The P–N midpoint density in PNO from energy bounds alone

PNO is linear, in the order P–N–O along z. It has P–N = 1.53 Å and N–O = 1.18 Å. Ĥ is the Coulomb Hamiltonian of 10 electrons (20 more are frozen) in 8 orbitals: 2π⁴ 9σ² 3π⁴ of Hartree–Fock (RHF) in cc-pVDZ, and the span of their 3 most occupied MP2 natural virtuals. Its rounded integrals define a finite-basis problem, not the continuum one. Energies are in mEh, with totals counted from E(RHF) = −469.950 Eh. The Fock levels are 2π −677, 9σ −581 (84% on P), 3π −368 (50% on P), 4π 118 (43% on P) and 10σ 347 (74% on P). Percentages are uncertified weights of orbitals on atoms and, below, of vectors in excitations i → a of the RHF determinant (only the largest are listed).

ψ is the lowest of 326 ¹A₁ states (in C₂v), and A is the P–N midpoint density, the density of all electrons halfway between those nuclei (in a₀⁻³). Operators are projected on these states. Enclose ⟨A⟩ in ψ from the concavity of the lowest energy of Ĥ + λA, using a sharp floor under the second level and these trial states, found anew at each λ in fixed orbitals: Ritz vectors in the Hartree–Fock determinant's Krylov spaces. Bounds are rounded outwards. Widths are taken from the printed bounds; other table entries, intermediate steps and diagnostics use unrounded values.

As exceptions, the worked example's bounds on ⟨A⟩, its δ, each λ* and ratios quoted in the text come from the printed numbers. The Ritz bound U is rounded up, and Temple's L down.

The RHF value is 0.215. A's spectrum lies between A₋ = 0.1942 and A₊ = 0.2163. With ψ as a trial state, the lowest ¹A₁ level of Ĥ + λ(A − 0.2153) obeys E₀(λ) ≤ E₀(0) + λ(⟨A⟩ − 0.2153). So ⟨A⟩ is enclosed by a Ritz bound U ≥ E₀(0) and Temple's L = E − σ²/(β − E) ≤ E₀(±λ), where E and σ are a trial state's mean energy and spread. β is the second level (at λ = 0, 90% 3π → 4π) rounded down, and is proved by an untimed Cholesky factorization after lifting the lowest state. λ is in mEh per a₀⁻³.

Krylov 6 (6 functions) has U = −129.36. At λ = 10000, L = −134.849 − 20.038²/(64 + 134.849) ≈ −136.87, so ⟨A⟩ ≥ 0.2153 + (−136.87 + 129.36)/10000 ≈ 0.21454. At λ = −10000, L = −127.718 − 18.396²/(75 + 127.718) ≈ −129.39, so ⟨A⟩ ≤ 0.2153 + (−129.36 + 129.39)/10000 ≈ 0.21531.
λ | E | σ | β | L | ⟨A⟩
−50000 | −140.34 | 25.1 | 65 | −143.41 | ≤ 0.21559
−20000 | −128.65 | 18.9 | 75 | −130.40 | ≤ 0.21536
−10000 | −127.72 | 18.4 | 75 | −129.39 | ≤ 0.21531
−5000 | −128.16 | 18.4 | 74 | −129.83 | ≤ 0.21540
−2000 | −128.78 | 18.5 | 73 | −130.47 | ≤ 0.21586
0 | −129.37 | 18.5 | 72 | −131.08 | –
2000 | −130.11 | 18.7 | 71 | −131.84 | ≥ 0.21406
5000 | −131.53 | 19.0 | 69 | −133.33 | ≥ 0.21450
10000 | −134.85 | 20.0 | 64 | −136.87 | ≥ 0.21454
20000 | −146.18 | 26.5 | 48 | −149.80 | ≥ 0.21427
50000 | −263.48 | 133 | −303 | none | –

Summed over excited states, the uncertified curvature −E₀″(0) is χ = 2×0.00113²/419 (60% 3π → 4π) + 2×0.00108²/582 (52% 2π → 4π) + 2×0.00256²/695 (59% 9σ → 10σ) + 2×0.000953²/820 (30% 3π² → 4π²) + … ≈ 3.80×10⁻⁸. If the uncertainty δ = U − L(0) = 1.72 and χ stayed constant, ±λ would give a width of 2δ/λ + χλ, which is least, 0.00072, at λ* = √(3.44/(3.80×10⁻⁸)) ≈ 9500. Of the actual 0.00077, rounding aside, about 51% comes from curvature, 41% from the errors of L and the rest from the error of U.

For each trial space, trying round λ in a range set by λ*, the excitation gap and A's spread, and with the width in units of 0.000311, the distance from RHF's 0.215281 to the uncertified true 0.214970:
trial | dimension | ms each | δ | λ* | best λ tried | lower | upper | width
RHF | 1 | <0.1 | 2100 | 330000 | 20000, −50000 | A₋ | A₊ | 71
Krylov 2 | 2 | 0.2 | 200 | 100000 | 20000, −100000 | 0.202 | A₊ | 46
Krylov 4 | 4 | 0.4 | 15 | 28000 | 20000, −50000 | 0.2134 | 0.2159 | 8.0
Krylov 6 | 6 | 0.6 | 1.7 | 9500 | ±10000 | 0.21454 | 0.21531 | 2.5
Krylov 8 | 8 | 0.7 | 0.38 | 4500 | ±5000 | 0.21479 | 0.21514 | 1.1
Krylov 12 | 12 | 1 | 0.0051 | 520 | ±500 | 0.214950 | 0.214991 | 0.13
Krylov 16 | 16 | 1 | 5.2×10⁻⁵ | 52 | ±50 | 0.2149683 | 0.2149724 | 0.013

From Krylov 6 to Krylov 16, δ shrinks 33000-fold and the width 190-fold. The RHF value, 0.21528123, is first excluded by Krylov 8, and Krylov 16 proves that correlation in this space lowers ⟨A⟩ by 0.0003088 to 0.0003130 a₀⁻³. Of the uncertified shift, −0.000311, changes of occupation (chiefly 2π −0.056, 9σ −0.022, 3π −0.180, 4π +0.240 and 10σ +0.019) supply −0.000225. The other −0.000086 is off-diagonal, A_pq times the density matrix, with its largest term from 9σ–10σ (2×0.00224×(−0.0192) ≈ −8.6×10⁻⁵).

Varying P–N, with new orbitals but λ kept near its best value above, Krylov 16 gives:
P–N | RHF value | β − U | δ | λ | lower | upper
1.30 Å | 0.34324 | 260 | 4.2×10⁻⁶ | ±20 | 0.343562 | 0.343580
1.53 Å | 0.21528 | 202 | 5.2×10⁻⁵ | ±50 | 0.2149683 | 0.2149724
1.80 Å | 0.11653 | 140 | 0.00022 | ±50 | 0.116749 | 0.116775
2.10 Å | 0.05356 | 80 | 0.00046 | ±100 | 0.054284 | 0.054304
2.40 Å | 0.02539 | 39 | 0.00093 | ±100 | 0.025675 | 0.025705

So ⟨A⟩ falls at each step from 1.30 Å to 2.40 Å.